Conserved strings in an Ising model with transverse fields on some sites on an open ladder of three rungs

Each site has a spin ½ with Pauli matrices X, Y, Z, and a string is a product of these. Find the lowest eigenvalue E₀, and the next, of
  (a) H = −3Z₁Z₂ − 3Z₁Z₃ − 3Z₂Z₄ − 3Z₃Z₄ − 3Z₃Z₅ − 3Z₄Z₆ − 3Z₅Z₆ − X₂ − X₅
  (b) H = −Z₁Z₂ − Z₁Z₃ − Z₂Z₄ + 3Z₃Z₄ − Z₃Z₅ − Z₄Z₆ − Z₅Z₆ − X₁
  (c) H = −Z₁Z₂ − Z₁Z₃ − Z₂Z₄ − Z₃Z₄ − Z₃Z₅ − Z₄Z₆ − Z₅Z₆ − 4X₂ − 3X₃

Lower bounds are rounded down. Percentages come from the rounded numbers as printed.

(a) A sum Σ aP of mutually anticommuting strings squares to Σ a², so it is at least −√(Σ a²). Splitting the terms into such groups,
  −X₂ − 3Z₁Z₂ ≥ −√(1 + 9) = −√10
  −X₅ − 3Z₃Z₅ ≥ −√(1 + 9) = −√10
  −3Z₁Z₃ − 3Z₂Z₄ − 3Z₃Z₄ − 3Z₄Z₆ − 3Z₅Z₆ ≥ −15 (term by term)
and E₀ ≥ −15 − 2√10 ≥ −21.3246.

The independent strings q₁ = Z₁Z₃, q₂ = Z₁Z₄ and q₃ = Z₃Z₆ commute with each other and with every term, so each can be set to ±1. Since Z₂Z₄ = q₂·Z₁Z₂, Z₅Z₆ = q₃·Z₃Z₅, Z₁Z₃ = q₁, Z₃Z₄ = q₁q₂, Z₄Z₆ = q₁q₂q₃,
  H = −3q₁ − 3q₁q₂ − 3q₁q₂q₃ + (−3 − 3q₂)Z₁Z₂ − X₂ + (−3 − 3q₃)Z₃Z₅ − X₅.
Here Z₁Z₂ and X₂ anticommute, and Z₃Z₅ and X₅ anticommute, while the two groups commute. In a sector both groups and their product are traceless, so each gives a square root with either sign.

Each row is a sector. Its lowest level is the constant, if any, minus the length of each vector of coefficients.
q₁ q₂ q₃ | constant | coefficients of Z₁Z₂, X₂ | coefficients of Z₃Z₅, X₅ | lowest level
+ + + | −9 | (−6, −1) | (−6, −1) | −9 − 2√37 ≈ −21.166
+ + − | −3 | (−6, −1) | (0, −1) | −4 − √37 ≈ −10.083
+ − + | 3 | (0, −1) | (−6, −1) | 2 − √37 ≈ −4.083
+ − − | −3 | (0, −1) | (0, −1) | −5
− + + | 9 | (−6, −1) | (−6, −1) | 9 − 2√37 ≈ −3.166
− + − | 3 | (−6, −1) | (0, −1) | 2 − √37 ≈ −4.083
− − + | −3 | (0, −1) | (−6, −1) | −4 − √37 ≈ −10.083
− − − | 3 | (0, −1) | (0, −1) | 1

Each choice of the q's and of the roots' signs holds two states. So E₀ = −9 − 2√37 ≈ −21.1655, with two states. The next level is −4 − √37, and the gap is 5 + √37 ≈ 11.0828. The first bound was 0.75% too low.

(b) Grouping the terms,
  −X₁ − Z₁Z₂ ≥ −√(1 + 1) = −√2
  −Z₁Z₃ − Z₂Z₄ + 3Z₃Z₄ − Z₃Z₅ − Z₄Z₆ − Z₅Z₆ ≥ −8 (term by term)
and E₀ ≥ −8 − √2 ≥ −9.4143.

The independent strings q₁ = Z₂Z₃, q₂ = Z₂Z₄, q₃ = Z₃Z₅ and q₄ = Z₄Z₆ commute with each other and with every term, so each can be set to ±1. Since Z₁Z₃ = q₁·Z₁Z₂, Z₂Z₄ = q₂, Z₃Z₄ = q₁q₂, Z₃Z₅ = q₃, Z₄Z₆ = q₄, Z₅Z₆ = q₁q₂q₃q₄,
  H = −q₂ + 3q₁q₂ − q₃ − q₄ − q₁q₂q₃q₄ + (−1 − q₁)Z₁Z₂ − X₁.
Here Z₁Z₂ and X₁ anticommute. In a sector their sum is traceless, and gives a square root with either sign.

q₁ q₂ q₃ q₄ | constant | coefficients of Z₁Z₂, X₁ | lowest level
+ + + + | −1 | (−2, −1) | −1 − √5 ≈ −3.236
+ + + − | 3 | (−2, −1) | 3 − √5 ≈ 0.764
+ + − + | 3 | (−2, −1) | 3 − √5 ≈ 0.764
+ + − − | 3 | (−2, −1) | 3 − √5 ≈ 0.764
+ − + + | −3 | (−2, −1) | −3 − √5 ≈ −5.236
+ − + − | −3 | (−2, −1) | −3 − √5 ≈ −5.236
+ − − + | −3 | (−2, −1) | −3 − √5 ≈ −5.236
+ − − − | 1 | (−2, −1) | 1 − √5 ≈ −1.236
− + + + | −5 | (0, −1) | −6
− + + − | −5 | (0, −1) | −6
− + − + | −5 | (0, −1) | −6
− + − − | −1 | (0, −1) | −2
− − + + | 1 | (0, −1) | 0
− − + − | 5 | (0, −1) | 4
− − − + | 5 | (0, −1) | 4
− − − − | 5 | (0, −1) | 4

Each choice of the q's and of the roots' signs holds two states. So E₀ = −6, with six states. The next level is −3 − √5, and the gap is 3 − √5 ≈ 0.7639. The first bound was 57% too low.

(c) Grouping the terms,
  −4X₂ − Z₁Z₂ ≥ −√(16 + 1) = −√17
  −3X₃ − Z₁Z₃ ≥ −√(9 + 1) = −√10
  −Z₂Z₄ − Z₃Z₄ − Z₃Z₅ − Z₄Z₆ − Z₅Z₆ ≥ −5 (term by term)
and E₀ ≥ −5 − √10 − √17 ≥ −12.2854.

The independent strings q₁ = Z₁Z₄, q₂ = Z₁Z₅ and q₃ = Z₄Z₆ commute with each other and with every term, so each can be set to ±1. Since Z₂Z₄ = q₁·Z₁Z₂, Z₃Z₄ = q₁·Z₁Z₃, Z₃Z₅ = q₂·Z₁Z₃, Z₄Z₆ = q₃, Z₅Z₆ = q₁q₂q₃,
  H = −q₃ − q₁q₂q₃ + (−1 − q₁)Z₁Z₂ − 4X₂ + (−1 − q₁ − q₂)Z₁Z₃ − 3X₃.
Here Z₁Z₂ and X₂ anticommute, and Z₁Z₃ and X₃ anticommute, while the two groups commute. In a sector both groups and their product are traceless, so each gives a square root with either sign.

q₁ q₂ q₃ | constant | coefficients of Z₁Z₂, X₂ | coefficients of Z₁Z₃, X₃ | lowest level
+ + + | −2 | (−2, −4) | (−3, −3) | −2 − 3√2 − 2√5 ≈ −10.715
+ + − | 2 | (−2, −4) | (−3, −3) | 2 − 3√2 − 2√5 ≈ −6.715
+ − + | 0 | (−2, −4) | (−1, −3) | −2√5 − √10 ≈ −7.634
+ − − | 0 | (−2, −4) | (−1, −3) | −2√5 − √10 ≈ −7.634
− + + | 0 | (0, −4) | (−1, −3) | −4 − √10 ≈ −7.162
− + − | 0 | (0, −4) | (−1, −3) | −4 − √10 ≈ −7.162
− − + | −2 | (0, −4) | (1, −3) | −6 − √10 ≈ −9.162
− − − | 2 | (0, −4) | (1, −3) | −2 − √10 ≈ −5.162

Each choice of the q's and of the roots' signs holds two states. So E₀ = −2 − 3√2 − 2√5 ≈ −10.7148, with two states. The next level is −6 − √10, and the gap is −4 + 3√2 + 2√5 − √10 ≈ 1.5525. The first bound was 15% too low.